An off-centre donor in a parabolic well and a perpendicular magnetic field

The confinement has ω_z = 0.1, and B = 0.2 lies along z. In effective atomic units and without spin, H = ½(p + A)² + 0.005(z − 0.5)² − 1/r, with A = (−0.1y, 0.1x, 0). Enclose E, the lowest level with L_z = m = −1, in the 3D continuum.

Bounds, including intermediate ones, are rounded outwards (lower ones down, upper ones up). Gaps and percentages come from the printed numbers.

In this sector H = H₀ − 1/r with H₀ = ½p² + 0.005ρ² + 0.005z² − 0.005z − 0.09875, where ρ² = x² + y². Its transverse frequency is 0.1. Its spectrum in the sector starts at E₀ = 2·0.1 + 0.5·0.1 − 0.1 = 0.15.

Dropping the harmonic terms leaves the Coulomb level n = 2, so E ≥ −1/8 − 0.1. By the diamagnetic inequality, 0.498(p + A)² − 1/r ≥ −0.5/0.996. The rest of H is at least 0.0035, so E ≥ −0.4986. The tangent 0.005ρ² ≥ 0.0526 − 0.13875/ρ² turns |m| = 1 into 0.85 and n into 1.85, so dropping the well in z, E ≥ −0.1935. Giving 0.36p² to the attraction puts its level n = 2 at −0.125/0.72. Then H₀ − 0.36p² starts at 0.25·√0.28 − 0.1 ≥ 0.0322. Together, E ≥ −0.1415. From above, the trial function r e^(−λr) with nℓ = 2p has ⟨H⟩ = 0.5λ² − 0.5λ − 0.09875 + 0.0375/λ², and λ = 0.71 gives E ≤ −0.1273.

To prove E ≥ ε, show that H − ε has no negative eigenvalue. For a share t of the kinetic energy, write H − ε = [t(p² + λ²)/2 − 1/r] + W. The bracket is diagonal in the Sturmians, which are Coulomb functions with the common exponent λ and ⟨1/r⟩ = 1. Its entries are tλn − 1, with n = radial nodes + ℓ + 1, so only the first few are negative. If W ≥ 0, then W ≥ WP(PWP)⁻¹PW for any projector P (Aronszajn), and with P on a few Sturmians that leaves a finite matrix. For one function φ, with w = ⟨s, Wφ⟩ on each Sturmian s, the determinant changes sign, so that one negative eigenvalue is lifted, if ⟨φ, Wφ⟩ + Σw²/(tλn − 1) < 0. Sturmians left out of a table have w = 0.

Take t = 0.6002, λ = 0.8 and ε = −0.1341. Then H₀ − 0.3001p² starts at 0.25·√0.3998 − 0.1 ≥ 0.058074. That is at least ε + tλ²/2 = 0.057964, so W ≥ 0. For the single Sturmian φ with nℓ = 2p,
  Wφ = [0.63968/r − 0.28465 + 0.005ρ² + 0.005z² − 0.005z]φ.
The table has each operator's element between s and φ at λ = 1. By scaling, w is their sum with the weights −0.28465/0.8 = −0.3558125, 0.005/0.8³ = 0.009765625, 0.005/0.8³ = 0.009765625 and −0.005/0.8² = −0.0078125, plus 0.63968 for s = φ.
s (nℓ) | overlap | ρ² | z² | z | w | tλn − 1 | w²/(tλn − 1)
2p | 2 | 12 | 3 | 0 | 0.074539 | −0.03968 | −0.14002
3p | −1 | −18 | −9/2 | 0 | 0.13609 | 0.44048 | 0.042046
3d | 0 | 0 | 0 | 3 | −0.023438 | 0.44048 | 0.0012471
4p | 0 | 18√10/5 | 9√10/10 | 0 | 0.13897 | 0.92064 | 0.020977
4d | 0 | 0 | 0 | −√6/2 | 0.0095683 | 0.92064 | 9.94e-5
4f | 0 | −8√15/5 | 8√15/5 | 0 | 0 | 0.92064 | 0
5p | 0 | −6√5/5 | −3√5/10 | 0 | −0.032755 | 1.4008 | 7.6591e-4
5f | 0 | 2√30/5 | −2√30/5 | 0 | 0 | 1.4008 | 0
The last column and ⟨φ, Wφ⟩ = 0.074539 add up to −3.5e-4 < 0. That lifts the bracket's only negative entry, so E ≥ −0.1341.

Now P takes all Sturmians with n ≤ N. The upper bound is Rayleigh–Ritz's in the same shells, with its own λ, and both are checked in interval arithmetic.
N | functions | λ | t | lower | upper | gap/binding | seconds, given λ
2 | 1 | 0.8 | 0.6002 | −0.13406 | −0.1272 | 0.024 | 0.01
3 | 3 | 1 | 0.4415 | −0.13394 | −0.1325 | 0.0051 | 0.01
4 | 6 | 0.85 | 0.555 | −0.133738 | −0.13341 | 0.0012 | 0.01
6 | 15 | 0.85 | 0.555 | −0.1337230 | −0.133701 | 7.8e-5 | 0.02
8 | 28 | 1.2 | 0.3308 | −0.1337213 | −0.13371950 | 6.3e-6 | 0.03
11 | 55 | 1.5 | 0.22 | −0.1337202096 | −0.1337202022 | 2.6e-8 | 0.02
The binding energy obeys 0.2837202022 ≤ E₀ − E ≤ 0.2837202096, and relative gaps use its lower end. The earlier lower bounds fall short of the best upper one by 32% (free atom), 129% (diamagnetic inequality), 21% (tangent), 2.7% (shared kinetic energy) and 0.13% (one-function projection).

Perturbation theory from −1/8 adds 0.05125 at first order, and −0.264 (ℓ = 1) and −0.00195 (ℓ = 2) at second order. Its total, −0.340, is below the best lower bound by 73% of the binding energy.

Keeping only the lowest angular momenta, at N = 6 and the same λ, with t searched afresh:
max ℓ | its weight in ψ at N = 11 (uncertified) | lower | upper
1 | 0.9978 | −0.133741 | −0.13331
2 | 0.0021 | −0.1337230 | −0.133700
3 | 3.0e-6 | −0.1337230 | −0.133701
4 | 3.3e-9 | −0.1337230 | −0.133701

The best Ritz function's moments (uncertified), with the first trial's in brackets, are ⟨1/r⟩ ≈ 0.344 (0.355), ⟨ρ²⟩ ≈ 11.0 (11.9), ⟨z²⟩ ≈ 2.78 (2.98) and ⟨z⟩ ≈ 0.154 (0).

Other levels, bounded the same way:
sector | level | lower | upper | level − E ≥ | ≤
m = 0 | 1 | −0.48448 | −0.48447 | −0.35076 | −0.35074
m = −2 | 1 | −0.05748 | −0.05746 | 0.07624 | 0.07627
m = −3 | 1 | −0.02199 | −0.02198 | 0.11173 | 0.11175

Varying the offset, which leaves E₀ the same:
offset | binding at least | at most
0.05 | 0.28457 | 0.28458
0.3 | 0.28427 | 0.28428
0.5 | 0.28372 | 0.28373
0.65 | 0.28312 | 0.28313